Casimir inequalities for a spin-1 Heisenberg strip with three sites, two squares and one hexagon per cell

Each cell n ∈ ℤ has spins aₙ, bₙ and cₙ of length 1 (ħ = 1), and

H = Σₙ [3 (aₙ·bₙ + bₙ·cₙ₊₁ + cₙ·aₙ₊₂) + 4 (aₙ·cₙ + aₙ·aₙ₊₁)].

Bound the ground-state energy per cell, e, in exact rationals by adding angular momenta.

Bounds and percentage ranges are rounded outwards (lower ends down, upper ends up). The gap and percentages come from the printed bounds.

Averaged over n, let x = ⟨aₙ·bₙ⟩, y = ⟨aₙ·cₙ⟩, z = ⟨aₙ·aₙ₊₁⟩, u = ⟨bₙ·cₙ₊₁⟩ and v = ⟨cₙ·aₙ₊₂⟩, so that e = 3x + 4y + 4z + 3u + 3v. A block here is two groups of spins, with one coupling inside each and one between them. The pairs in a group of total length A add up to [A(A + 1) − Σs(s + 1)]/2, and groups of lengths A ≥ B have a scalar product in [−B(A + 1), AB]. A block's lowest level is a linear inequality on the means, and a linear program combines these.

Single bonds give x ≥ −2, y ≥ −2, z ≥ −2, u ≥ −2 and v ≥ −2, so e ≥ −6 − 8 − 8 − 6 − 6 = −34.

Blocks of three spins:
- a₃·(c₁ + b₃) ≥ −1×(2 + 1), so x + v ≥ −3 (the last optimum had −4).
- a₁·(c₁ + a₂) ≥ −1×(2 + 1), so y + z ≥ −3 (was −4).
- c₂·(b₁ + a₂) ≥ −1×(2 + 1), so y + u ≥ −3 (was −4).
- a₂·(a₁ + a₃) ≥ −1×(2 + 1), so z ≥ −3/2 (was −2).
Then e = 3(x + v) + (y + z) + 3(y + u) + 3z ≥ −9 − 3 − 9 − 9/2 = −51/2 = −25.5. An optimal point is x = −3/2, y = −3/2, z = −3/2, u = −3/2, v = −3/2.

Blocks of up to four spins:
- a₁·(b₁ + c₁ + a₂) ≥ −1×(3 + 1), so x + y + z ≥ −4 (was −9/2).
- a₂·(a₁ + b₂ + a₃) ≥ −1×(3 + 1), so x + 2z ≥ −4 (was −9/2).
- a₃·(c₁ + a₂ + b₃) ≥ −1×(3 + 1), so x + z + v ≥ −4 (was −9/2).
- b₁·(a₁ + c₂) ≥ −1×(2 + 1), so x + u ≥ −3.
- c₂·(b₁ + a₂ + a₄) ≥ −1×(3 + 1), so y + u + v ≥ −4 (was −9/2).
Then e = (5/4)(x + y + z) + (5/4)(x + 2z) + (1/4)(x + z + v) + (1/4)(x + u) + (11/4)(y + u + v) ≥ −5 − 5 − 1 − 3/4 − 11 = −91/4 = −22.75. An optimal point is x = −3/2, y = −5/4, z = −5/4, u = −3/2, v = −5/4.

Blocks of five spins:
- a₂·(a₁ + b₂ + c₂ + a₃) ≥ −1×(4 + 1), so x + y + 2z ≥ −5 (was −21/4).
- a₃·(c₁ + a₂ + b₃ + c₃) ≥ −1×(4 + 1), so x + y + z + v ≥ −5 (was −21/4).
- a₃·(c₁ + a₂ + b₃ + a₄) ≥ −1×(4 + 1), so x + 2z + v ≥ −5 (was −21/4).
Then e = (7/5)(x + y + 2z) + (2/5)(x + y + z + v) + (2/5)(x + 2z + v) + (4/5)(x + u) + (11/5)(y + u + v) ≥ −7 − 2 − 2 − 12/5 − 44/5 = −111/5 = −22.2. An optimal point is x = −7/5, y = −6/5, z = −6/5, u = −8/5, v = −6/5.

Blocks of six spins:
- a₃·(c₁ + a₂ + b₃ + c₃ + a₄) ≥ −1×(5 + 1), so x + y + 2z + v ≥ −6 (was −31/5).
Then e = (x + y + 2z) + (x + y + 2z + v) + (x + u) + 2(y + u + v) ≥ −5 − 6 − 3 − 8 = −22. An optimal point is x = −3/2, y = −3/2, z = −1, u = −3/2, v = −1.

All two-group blocks of up to six among nine consecutive spins (ordered a₁, b₁, c₁, a₂, …), with 24 unknowns, stay at −22.

From above, take products of blocks in which two groups at full length are coupled to their least total spin. The projection theorem gives the moments, and a bond between blocks has their product. Periods of 1, 2 and 3 cells were searched.
- Single spins, repeated every two cells: point a₁, b₂, c₂ up and b₁, c₁, a₂ down. Then x = −1, y = −1, z = −1, u = −1 and v = −1, so e ≤ −17.
- Pairs: nothing lower was found.
- Up to five spins: nothing lower was found.

Numerically, weighted clusters of 8 spins certify e ≥ −21.317 (0.1 s for the best cluster tried), and a matrix-product state of bond dimension 32 certifies e ≤ −20.098 (1 s). The gap between the rational bounds −22 and −17 is 5.00, about 25% of |e| ≈ 20.098. By the numerical bounds, the rational lower bound's own error is 13 to 39% of that gap.

The matrix-product state has x = −1.172, y = −1.207, z = −1.103, u = −1.395 and v = −1.052 (uncertified). Its excess over −22, which includes its own error, is the sum of each inequality's slack times its multiplier:

inequality | slack | multiplier | product
x + y + 2z ≥ −5 | 0.415 | 1 | 0.415
x + y + 2z + v ≥ −6 | 0.363 | 1 | 0.363
x + u ≥ −3 | 0.433 | 1 | 0.433
y + u + v ≥ −4 | 0.346 | 2 | 0.692

These products, from the rounded means, add up to 1.903.

With coupling J on the x, u and v bonds, e = Jx + 4y + 4z + Ju + Jv. Other blocks then matter too:
- c₂·(b₁ + a₄) ≥ −1×(2 + 1), so u + v ≥ −3.

J | optimal x, y, z, u, v | e ≥
0 to 2 | −1, −2, −1, −1, −1 | −12 − 3J
2 to 4 | −3/2, −3/2, −1, −3/2, −1 | −10 − 4J
4 to 16 | −3/2, −1, −1, −3/2, −3/2 | −8 − (9/2)J